Ising model on the triangular lattice, with J₁, J₂, J₄ and J₅

The infinite triangular lattice consists of the integer points (x, y), with metric R² = x² + xy + y². Each site has a spin σ = ±1, and H = Σ J σᵢσⱼ, counting each pair once, with couplings labelled by symmetry class.

class | R² | example | pairs per site
1 | 1 | (0,0) to (1,0) | 3
2 | 3 | (0,0) to (1,1) | 3
4 | 7 | (0,0) to (2,1) | 6
5 | 9 | (0,0) to (3,0) | 3

Bound the ground-state energy per site, E₀, for (J₁, J₂, J₄, J₅) = (5, 1, −1, 1), (3, −1, 1, 1), (3, 3, −1, −2) and (−6, 3, −1, 3).

With spatial averages C = ⟨σᵢσⱼ⟩, the energy per site is E = 3J₁C₁ + 3J₂C₂ + 6J₄C₄ + 3J₅C₅. An inequality that holds in every state of a small cluster can be averaged over all the cluster's symmetry images. That makes it a linear constraint on these moments in any configuration, periodic or not. Below, a, b, c, … are the values on a cluster's sites, in order, and brackets give the classes of their pairs. Each step adds a constraint that the last optimum violates, and minimizes E again. The steps were picked from a wider search, with the final certificate known.

For (5, 1, −1, 1), E = 15C₁ + 3C₂ − 6C₄ + 3C₅. Term by term, E ≥ −27 at the moments (C₁, C₂, C₄, C₅) = (−1, −1, 1, −1).
On the equilateral triangle a (0,0), b (1,0), c (0,1) [all pairs in class 1], ⟨(a+b+c)²⟩ = 3 + 6C₁ ≥ 1, as the sum is odd, so L₁ = 1 + 3C₁ ≥ 0. It was −2 at the last optimum; now linear programming gives E ≥ −17 at (−1/3, −1, 1, −1).
On the triangle a (1,0), b (3,1), c (0,2) [ac in class 2; ab, bc in 4], (a−b+c)² ≥ 1 gives L₂ = 1 + C₂ − 2C₄ ≥ 0. It was −2; now E ≥ −11 at (−1/3, −1, 0, −1).
On (0,0), (3,0), (0,3) [all pairs in class 5], (a+b+c)² ≥ 1 gives L₃ = 1 + 3C₅ ≥ 0. It was −2; now E ≥ −9 at (−1/3, −1, 0, −1/3).
On (2,0), (0,1), (1,2) [all pairs in class 2], (a+b+c)² ≥ 1 gives L₄ = 1 + 3C₂ ≥ 0. It was −2, but (−1/3, −1/3, 1/3, −1/3) still reaches −9.
On a (2,−2), b (0,0), c (1,0), d (2,0), e (0,1), f (1,1) [bc, be, cd, ce, cf, df, ef in 1; ac, bf, de in 2; ab, ad, bd in a further class 3, with R² = 4; ae, af in 4], ⟨(2b+2c+2d+2e+2f−a)²⟩ = 21 + 56C₁ + 12C₂ − 8C₄ ≥ 1, so L₅ = 5 + 14C₁ + 3C₂ − 2C₄ ≥ 0. It was −4/3, but (−1/3, 1/3, 2/3, −1/3) still reaches −9.
On (0,0), (2,1), (1,2) [bc in 1; ab, ac in 4], (b+c−a)² ≥ 1 gives L₆ = 1 + C₁ − 2C₄ ≥ 0. It was −2/3; now E ≥ −31/4 at (−1/4, −1/4, 3/8, −1/3).
On a (2,−2), b (−1,0), c (0,0), d (1,0), e (2,0), f (0,1), g (1,1) [bc, cd, cf, de, df, dg, eg, fg in 1; ad, bf, cg, ef in 2; ac, ae, bd, ce in 3; ab, af, ag, bg in 4; be in 5], ⟨(b+c+d+e+f+g−a)²⟩ = 7 + 16C₁ + 4C₂ − 4C₄ + 2C₅ ≥ 1, so L₇ = 3 + 8C₁ + 2C₂ − 2C₄ + C₅ ≥ 0. It was −7/12; now E ≥ −7 at (−1/3, 1/3, 1/3, −1/3).
The certificate is E + 7 = (1/2)L₁ + (1/2)L₃ + (3/2)L₆ + (3/2)L₇, in which no term is negative. From above, a search of periodic cells suggests σ = −1 only where x − y ≡ 0, 1 mod 4 (4-site cell). Per cell 8 of 12, 4 of 12, 8 of 24 and 8 of 12 pairs are antiparallel, which matches the optimum, so E₀ = −7.
Relative to the ordering energy (a uniformly random configuration’s energy minus this one’s), 7, the gap went 286%, 143%, 57%, 29%, 29%, 29%, 11%, 0, and dropping one constraint reopens it to 4.1% (L₁), 14% (L₃), 29% (L₆) or 11% (L₇). For general couplings the multipliers are (2J₁ − 7J₂ + 2J₄)/2 on L₁, (2J₅ − J₂)/2 on L₃, (−3J₂ − 6J₄)/2 on L₆ and 3J₂/2 on L₇. Varying J₄ alone, the proof holds for −3/2 ≤ J₄ ≤ −1/2. Above −1/2 the structure is beaten by σ = −1 only where y ≡ 0 mod 2 (2-site cell), with moments (−1/3, −1/3, −1/3, −1/3).

For (3, −1, 1, 1), E = 9C₁ − 3C₂ + 6C₄ + 3C₅. With L₁ to L₇, E ≥ −13 at (−1/3, 1, −1, −1/3).
On (3,0), (0,1), (1,3) [all pairs in class 4], (a+b+c)² ≥ 1 gives L₈ = 1 + 3C₄ ≥ 0. It was −2; now E ≥ −9 at (−1/3, 1, −1/3, −1/3).
On (0,0), (3,0), (1,1) [ac, bc in 2; ab in 5], (a+b−c)² ≥ 1 gives L₉ = 1 − 2C₂ + C₅ ≥ 0. It was −4/3; now E ≥ −7 at (−1/3, 1/3, −1/3, −1/3).
On a (0,−1), b (−1,0), c (1,0), d (2,0), e (1,1), f (0,2) [ab, cd, ce, de, ef in 1; ac, cf in 2; bc, df in 3; ad, ae, be, bf in 4; af, bd in 5], ⟨(2a+b−c+d+e+f)²⟩ = 9 + 4C₁ − 6C₂ + 12C₄ + 6C₅ ≥ 1, so L₁₀ = 4 + 2C₁ − 3C₂ + 6C₄ + 3C₅ ≥ 0. It was −2/3; now E ≥ −19/3 at (−1/3, 5/9, −1/3, 1/9).
On a (1,−1), b (0,0), c (3,0), d (0,1), e (2,1), f (1,2), add these lines, whose means follow the arrows:
  2(ab + ef) + ce − bd → 4C₁
  −(ad + df) → −2C₂
  2(ae + be + bf) + ac → 7C₄
  2af + bc → 3C₅
  cf − de → 0, in class 3
Over 2⁶ states the least sum is −4, so L₁₁ = 4 + 4C₁ − 2C₂ + 7C₄ + 3C₅ ≥ 0. It was −4/9; now E ≥ −6 at (−1/3, 2/3, −1/3, 1/3).
The certificate is E + 6 = 2L₁ + (1/4)L₈ + (3/4)L₉ + (3/4)L₁₁. Take σ = −1 only where x − y ≡ 0, 1, 3, 6 mod 8 (8-site cell). Per cell 16 of 24, 4 of 24, 32 of 48 and 8 of 24 pairs are antiparallel, which matches the optimum, so E₀ = −6.
Relative to the ordering energy, 6, the gap went 117%, 50%, 17%, 5.6%, 0, and dropping one constraint reopens it to 27% (L₁), 2.4% (L₈), 5.6% (L₉) or 5.6% (L₁₁). As C₅ = 1/3 − (2/3)L₁ − (7/6)L₈ − (1/2)L₉ + (1/2)L₁₁, any configuration within ε of E₀ has 1/3 − (14/3)ε ≤ C₅ ≤ 1/3 + (2/3)ε.

For (3, 3, −1, −2), E = 9C₁ + 9C₂ − 6C₄ − 6C₅. With L₁ to L₁₁, E ≥ −92/7 at (−5/21, −1/3, 1/3, 1).
On (0,0), (3,0), (0,1) [ac in 1; bc in 4; ab in 5], (a−b+c)² ≥ 1 gives L₁₂ = 1 + C₁ − C₄ − C₅ ≥ 0. It was −4/7; now E ≥ −10 at (−1/3, −1/3, −1/3, 1).
On a (1,−1), b (0,0), c (1,0), d (3,0), e (0,1), f (1,1) [ab, ac, bc, be, ce, cf, ef in 1; ae, bf, df in 2; af, cd in 3; ad, de in 4; bd in 5], ⟨(a+2b+c−d+e+f)²⟩ = 9 + 20C₁ + 4C₂ − 4C₄ − 4C₅ ≥ 1, so L₁₃ = 2 + 5C₁ + C₂ − C₄ − C₅ ≥ 0. It was −2/3; now E ≥ −19/2 at (−1/6, −1/3, 1/3, 1/2).
On a (0,0), b (1,0), c (3,0), d (0,1), e (0,2) [ab, ad, bd, de in 1; be in 2; ae, bc in 3; cd, ce in 4; ac in 5], ⟨(a+b−c+d+e)²⟩ = 5 + 8C₁ + 2C₂ − 4C₄ − 2C₅ ≥ 1, so L₁₄ = 2 + 4C₁ + C₂ − 2C₄ − C₅ ≥ 0. It was −1/6, but (−1/6, −1/3, 1/6, 2/3) still reaches −19/2.
On a (0,−2), b (−2,0), c (0,0), d (1,0), e (0,1) [cd, ce, de in 1; ab, ac, bc in 3; ad, be in 4; ae, bd in 5], ⟨(c+d+e−a−b)²⟩ = 5 + 6C₁ − 4C₄ − 4C₅ − 2C₃ ≥ 1, so 2 + 3C₁ − 2C₄ − 2C₅ − C₃ ≥ 0. On a (0,−1), b (−1,0), c (2,0), d (1,1), e (0,2) [ab, cd, de in 1; ce in 3; ac, ad, bd, be in 4; ae, bc in 5], ⟨(c+d+e−a−b)²⟩ = 5 + 6C₁ − 8C₄ − 4C₅ + 2C₃ ≥ 1, so 2 + 3C₁ − 4C₄ − 2C₅ + C₃ ≥ 0. Adding these two cancels C₃ and leaves 4 + 6C₁ − 6C₄ − 4C₅ ≥ 0, or L₁₅ = 2 + 3C₁ − 3C₄ − 2C₅ ≥ 0. It was −1/3, but (−1/6, −1/3, −1/6, 1) still reaches −19/2.
On a (1,−1), b (2,−1), c (0,0), d (1,0), e (2,0), f (0,1), g (1,1), k (2,1), l (0,2), m (1,2), add:
  8(ad + gm) + 2(bd + be + cd + cf + de + df + dg + eg + ek + fg + fl + gk + gl) + ab + ac + km + lm → 46C₁
  2(bc + bg + cg + dk + dl + ef + kl) + ae + af + em + fm → 18C₂
  2(bl + ck) + ak + al + bm + cm → 8C₄
  −14am → −14C₅
  2(bf + bk + ce + cl + el + fk) − 6(ag + dm) → 0, in class 3
Over 2¹⁰ states the least sum is −22, so L₁₆ = 11 + 23C₁ + 9C₂ + 4C₄ − 7C₅ ≥ 0. It was −7/2; now E ≥ −82/9 at (−1/27, −1/3, −1/27, 1).
The certificate is E + 82/9 = (8/3)L₄ + (58/27)L₁₅ + (1/9)L₁₆ + (25/27)(1 − C₅). Take σ = +1 only at (0,0), (2,0), (1,1), (0,2), with periods (3,0), (0,3) (9-site 3×3 cell). Per cell 14 of 27, 18 of 27, 28 of 54 and 0 of 27 pairs are antiparallel, which matches the optimum, so E₀ = −82/9.
Relative to the ordering energy, 82/9, the gap went 44%, 9.8%, 4.3%, 4.3%, 4.3%, 0, and dropping one constraint reopens it to 43% (L₄), 4.3% (L₁₅) or 4.3% (L₁₆). The simpler choice of σ = +1 only where y ≡ 0 mod 3 (3-site cell) has moments (1/9, −1/3, 1/9, 1), so the certificate's nonzero term is L₁₆ = 4, and it lies (1/9)·4 = 4/9 above the lower bound.

For (−6, 3, −1, 3), E = −18C₁ + 9C₂ − 6C₄ + 9C₅. With L₁ to L₁₆, E ≥ −26 at (1, −1/3, 1/3, −1/3).
On (0,0), (1,0), (1,1) [ab, bc in 1; ac in 2], (a−b+c)² ≥ 1 gives L₁₇ = 1 − 2C₁ + C₂ ≥ 0. It was −4/3; now E ≥ −16 at (2/3, 1/3, 2/3, −1/3).
On the sites of L₁₂, (a+b−c)² ≥ 1 gives L₁₈ = 1 − C₁ − C₄ + C₅ ≥ 0. It was −2/3; now E ≥ −14 at (1/3, −1/3, 1/3, −1/3).
On a (2,−1), b (0,0), c (1,0), d (2,0), e (3,0), f (0,1), g (1,1), k (2,1), l (−1,2), m (0,2), o (1,2), p (2,2), r (0,3), add:
  −2(ac + ad + bc + bf + cd + cf + cg + de + dg + dk + ek + fg + fl + fm + gk + gm + go + ko + kp + lm + mo + mr + op + or) → −48C₁
  2(ag + bg + ck + cm + df + do + eg + fo + gl + gp + gr + km) → 24C₂
  −(am + ao + bk + bo + cp + cr + dl + dr + ef + em + fp + kl) → −12C₄
  2(al + ap + be + br + er + lp) → 12C₅
Over 2¹³ states the least sum is −24, so L₁₉ = 2 − 4C₁ + 2C₂ − C₄ + C₅ ≥ 0. It was −2/3; now E ≥ −78/7 at (5/21, −1/7, 3/7, −1/3).
On a (2,−2), b (0,−1), c (1,−1), d (2,−1), e (3,−1), f (0,0), g (1,0), k (2,0), l (3,0), m (−1,1), o (0,1), p (1,1), r (2,1), s (−1,2), t (0,2), u (1,2), v (2,2), w (0,3), add:
  −2(ac + ad + bc + bf + cd + cf + cg + de + dk + ek + fm + fo + gp + kl + kr + lr + mo + os + ot + pu + ru + rv + st + tu + tw + uv + uw) − 3(dg + fg + gk + go + kp + op + pr + pt) → −78C₁
  4ko + 2(ag + bg + ck + co + df + dp + eg + fp + gm + gr + gt + ku + lp + ou + ps + pv + pw + rt) → 40C₂
  −(dm + ef + eo + km + ks + lo + lt + rs) − 2(ao + bk + cr + ct + dt + du + fr + fu + kw + ov) → −28C₄
  2(am + ar + be + bt + cu + ds + dv + et + fl + fw + lw + mr + sv) → 26C₅
Over 2¹⁸ states the least sum is −40, so L₂₀ = 20 − 39C₁ + 20C₂ − 14C₄ + 13C₅ ≥ 0. It was −52/21; now E ≥ −176/17 at (31/51, 1/3, −5/51, −1/3).
On the straight row a (2,0), b (−1,0), c (0,0), d (1,0) [bc, cd, da in 1; ab in 5], one of a ≠ b, b = c, c = d, d = a must fail. Their failure rates obey (1 + C₅)/2 + 3(1 − C₁)/2 ≥ 1, or L₂₁ = 2 − 3C₁ + C₅ ≥ 0. It was −8/51; now E ≥ −31/3 at (5/9, 2/9, −1/9, −1/3).
The certificate is E + 31/3 = (13/12)L₃ + (3/4)L₁₉ + (3/8)L₂₀ + (1/8)L₂₁. Take σ = −1 only at (0,0), (1,0), (0,1), (1,1), (2,1), (3,1), (0,2), (1,2), (0,3), (1,3), (1,4), (1,5), with periods (2,2), (6,−6) (24-site cell). Per cell 16 of 72, 28 of 72, 80 of 144 and 48 of 72 pairs are antiparallel, which matches the optimum, so E₀ = −31/3.
Relative to the ordering energy, 31/3, the gap went 152%, 55%, 35%, 7.8%, 0.19%, 0, and dropping one constraint reopens it to 20% (L₃), 0.46% (L₁₉), 7.8% (L₂₀) or 0.19% (L₂₁). The simpler choice of σ = −1 only where y ≡ 0, 1, 2 mod 6 (6-site cell) has moments (5/9, 1/9, −1/3, −1/3), so the certificate's nonzero term is L₂₀ = 8/9, and it lies (3/8)·(8/9) = 1/3 above the lower bound.

The searches whose results were kept took 2 s.